The hyperfine ground state of a vacancy with 21 nuclei

A spin 1/2, S₁, has H = Σ A S₁·I (model values, MHz) with 3 × ¹¹B (I = 3/2, A = 20), 6 × ¹⁴N (I = 1, A = 12), 6 × ¹⁴N (I = 1, A = 5), 3 × ¹⁴N (I = 1, A = −6) and 3 × ¹⁴N (I = 1, A = −15). Bound the lowest energy E₀.

Bounds are rounded outwards (lower ones down, upper ones up), term by term in the sums for δ. Errors come from the printed bounds.

E₀ is at least the sum of the minima of H's parts, and for spins a ≤ b a dot product lies between −a(b+1) and ab. Nucleus by nucleus, E₀ ≥ −3×20×(1/2)×(3/2 + 1) − 6×12×(1/2)×(1 + 1) − 6×5×(1/2)×(1 + 1) − 3×6×(1/2)×1 − 3×15×(1/2)×1 = −208.5.

Call the groups' total spins S₂ to S₆. A star of bonds has no sign problem, so by Perron–Frobenius the ground state has each at its largest size, K = 3×3/2 = 9/2 for S₂, 6×1 = 6 for S₃, 6×1 = 6 for S₄, 3×1 = 3 for S₅ and 3×1 = 3 for S₆. Lieb–Mattis gives its total spin, S = |9/2 + 6 + 6 − 3 − 3 − 1/2| = 10. The collinear state gives E₀ ≤ −(1/2)×(20×9/2 + 12×6 + 5×6 + 6×3 + 15×3) = −127.5, and group by group E₀ ≥ −20×(1/2)×(9/2 + 1) − 12×(1/2)×(6 + 1) − 5×(1/2)×(6 + 1) − 6×(1/2)×3 − 15×(1/2)×3 = −146.

Slice the couplings into nested layers, each with one coupling to a sum of spins S(…):
  8 S₁·S₂ ≥ −8×(1/2)×(9/2 + 1) = −22
  7 S₁·S(2,3) ≥ −7×(1/2)×(21/2 + 1) = −40.25
  5 S₁·S(2,3,4) ≥ −5×(1/2)×(33/2 + 1) = −43.75
  −6 S₁·S₅ ≥ −6×(1/2)×3 = −9
  −15 S₁·S₆ ≥ −15×(1/2)×3 = −22.5
So E₀ ≥ −137.5.

The negative couplings give at least −31.5, and the positive ones can be treated better. For spin 1/2 and A > 0 the ground state has every group up and the central spin down, mixed with single flip-flops. Its energy is −ΣAK/2 − δ, where the secular equation reads δ = Σ A²K/(2ΣAK + 2δ − A). Here 2ΣAK = 384 and A²K = 20²×9/2 = 1800, 12²×6 = 864, 5²×6 = 150. The right side falls with δ, so upper and lower bounds alternate, starting from half the largest A:
  δ ≤ 10 gives δ ≥ 1800/384 + 864/392 + 150/399 ≥ 4.687 + 2.204 + 0.375 = 7.266
  δ ≥ 7.266 gives δ ≤ 1800/378.532 + 864/386.532 + 150/393.532 ≤ 4.756 + 2.236 + 0.382 = 7.374
  δ ≤ 7.374 gives δ ≥ 1800/378.748 + 864/386.748 + 150/393.748 ≥ 4.7525 + 2.234 + 0.3809 = 7.3674
  δ ≥ 7.3674 gives δ ≤ 1800/378.7348 + 864/386.7348 + 150/393.7348 ≤ 4.7527 + 2.2341 + 0.381 = 7.3678
So E₀ ≥ −31.5 − (384/4 + 7.3678) = −134.8678.

From above, couple spins of sizes a and b to c (a ⊗ b → c), step by step. In a coupled state Sᵢ acts as gᵢS(X) (projection theorem), with g = 1 at first. Joining X to Y adds the energy G times the product S(X)·S(Y), where G = Σ A gᵢgⱼ over the bonds between them:
  Align S(1,5,6) to 13/2: g = 1/13 for spin 1/2 and 6/13 for spin 3, inner bonds −6×1.5 − 15×1.5 = −31.5.
  Align S(2,3,4) to 33/2: g = 3/11 for spin 9/2 and 4/11 for spin 6.
  S(1,5,6) with S(2,3,4), 13/2 ⊗ 33/2 → 10: product (110 − 48.75 − 288.75)/2 = −113.75, G = 20×(1/13)×(3/11) + 12×(1/13)×(4/11) + 5×(1/13)×(4/11) = 128/143, energy −1120/11.
So E₀ ≤ −31.5 − 1120/11 = −2933/22, with S = 10.

Diagonalizing 3476 states certifies −134.625 ≤ E₀ ≤ −134.624 MHz. Measured from the upper end, and relative to the 7.124 that it gains below the collinear state, the errors are 1037% for nuclei, 160% for groups, 40% for layers, 3.4% for δ and 18% for the coupled state. At total Sᶻ = 10, ⟨Sᶻ⟩ ≈ −0.446 for S₁, 4.252 for S₂, 5.748 for S₃, 5.872 for S₄, −2.719 for S₅ and −2.708 for S₆, which add up to it apart from rounding.